Anisotropic two-mode Rabi model with a Stark term: which of two sectors lies lower

A doublet (σz = ±1, σ₊ = σ₋† = |↑⟩⟨↓|) couples to untruncated oscillators a and b. In units of a's quantum,
H = a†a + b†b + 1.5σz + 0.5σz a†a + 0.4(abσ₊ + a†b†σ₋) + 0.2(a†b†σ₊ + abσ₋).
E₁ is the lowest energy among the states that H connects to |0,0,↑⟩ (no quanta in a, none in b), and E₂ the same for |1,0,↓⟩. Enclose E₂ − E₁.

Bounds, which may include a small safety margin, are rounded outwards (lower ones down, upper ones up), and pivots are rounded down. Gaps come from the printed numbers.

First sector. abσ₋ annihilates |0,0,↑⟩, and a†b†σ₋ and a†b†σ₊ alternately generate |0,0,↑⟩, |1,1,↓⟩, |2,2,↑⟩, |3,3,↓⟩, |4,4,↑⟩, …. In this chain d(n) = ⟨n|H|n⟩ and β(n) = ⟨n−1|H|n⟩², counting sites from 0.
|2j,2j,↑⟩: d(2j) = 2j + 2j + 1.5 + 0.5(2j) = 5j + 1.5, β(2j) = 0.04(2j)².
|2j+1,2j+1,↓⟩: d(2j+1) = (2j+1) + (2j+1) − 1.5 − 0.5(2j+1) = 3j, β(2j+1) = 0.16(2j+1)².
Thus d = 1.5, 0, 6.5, 3, 11.5, 6, 16.5, 9, … and β = 0, 0.16, 0.16, 1.44, 0.64, 4, 1.44, 7.84, ….

Second sector. abσ₊ annihilates |1,0,↓⟩, and a†b†σ₊ and a†b†σ₋ alternately generate |1,0,↓⟩, |2,1,↑⟩, |3,2,↓⟩, |4,3,↑⟩, |5,4,↓⟩, ….
|2j+1,2j,↓⟩: d(2j) = (2j+1) + 2j − 1.5 − 0.5(2j+1) = 3j − 1, β(2j) = 0.16(2j+1)(2j).
|2j+2,2j+1,↑⟩: d(2j+1) = (2j+2) + (2j+1) + 1.5 + 0.5(2j+2) = 5j + 5.5, β(2j+1) = 0.04(2j+2)(2j+1).
Thus d = −1, 5.5, 2, 10.5, 5, 15.5, 8, 20.5, … and β = 0, 0.08, 0.96, 0.48, 3.2, 1.2, 6.72, 2.24, ….

In the second sector, ψ = (20, −1) has Σψ² = 401 and Σdψ² = −400 + 5.5 = −394.5, and the links subtract 2(20√0.08) ≥ 11.31, so ⟨H⟩ ≤ (−394.5 − 11.31)/401 ≤ −1.011. For any weight q > 0, a link can lower the energy by at most qψ(n)² + (β/q)ψ(n−1)², by a completed square. So H ≥ diag R, with R(n) = d(n) − q(n) − β(n+1)/q(n+1) and q(0) = 0. In the first sector, q(2j) = 2(2j) and q(2j+1) = 2j+1 give
R(2j) = 5j + 1.5 − 2(2j) − 0.16(2j+1) = 0.68j + 1.34,
R(2j+1) = 3j − (2j+1) − 0.02(2j+2) = 0.96j − 1.04.
Beyond site 3, R(n) ≥ R(5) = 0.88 ≥ x = −0.126, so there the pivots of H − x, eliminated inwards by p(n) = d(n) − x − β(n+1)/p(n+1), are at least q(n). From q(4) = 8, rounding down:
p(3): 3.126 − 0.64/8 → 3.046
p(2): 6.626 − 1.44/3.046 → 6.153
p(1): 0.126 − 0.16/6.153 → 0.099
p(0): 1.626 − 0.16/0.099 → 0.009
All are positive, so E₁ ≥ −0.126 > −1.011 ≥ E₂.

Conversely, for E₁, ψ = (12, −50, 3, −1) has Σψ² = 2654 and Σdψ² = 216 + 58.5 + 3 = 277.5, and the links subtract 2(600√0.16 + 150√0.16 + 3√1.44) ≥ 607.2, so ⟨H⟩ ≤ (277.5 − 607.2)/2654 ≤ −0.124. For E₂, q(2j) = 0.8(2j+1) and q(2j+1) = 0.8(2j+2) give, for n ≥ 1,
R(2j) = 3j − 1 − 0.8(2j+1) − 0.05(2j+1) = 1.3j − 1.85,
R(2j+1) = 5j + 5.5 − 0.8(2j+2) − 0.2(2j+2) = 3j + 3.5.
Beyond site 3, R(n) ≥ R(4) = 0.75 ≥ x = −1.014, and from q(4) = 4:
p(3): 11.514 − 3.2/4 → 10.714
p(2): 3.014 − 0.48/10.714 → 2.969
p(1): 6.514 − 0.96/2.969 → 6.19
p(0): 0.014 − 0.08/6.19 → 0.001
Hence 0.885 ≤ E₁ − E₂ ≤ −0.124 + 1.014 = 0.89.

With more digits, and the two gaps' sum relative to the splitting of about 0.888:
last site kept | E₁ | E₂ | both gaps/splitting | decided | time
1 | [−0.138, −0.099] | [−1.01309, −1.01228] | 0.045 | yes | 7 ms
2 | [−0.1246, −0.1227] | [−1.012950, −1.012915] | 0.0022 | yes | 5 ms
3 | [−0.124502, −0.124453] | [−1.01292515, −1.01292443] | 5.6e-5 | yes | 6 ms
So −0.888473 ≤ E₂ − E₁ ≤ −0.888422 from the last row, against −1 without the coupling. The last row's upper states have ⟨a†a⟩ ≈ 0.948, ⟨b†b⟩ ≈ 0.948 and ⟨σz⟩ ≈ −0.878, against ⟨a†a⟩ ≈ 1.00, ⟨b†b⟩ ≈ 0.00254 and ⟨σz⟩ ≈ −0.996 (uncertified).

With the couplings scaled by λ:
λ | E₂ − E₁
0.25 | [−0.993, −0.992]
0.5 | [−0.971, −0.970]
0.75 | [−0.936, −0.935]
1 | [−0.889, −0.888]
1.25 | [−0.831, −0.830]
1.5 | [−0.765, −0.764]
2 | [−0.610, −0.609]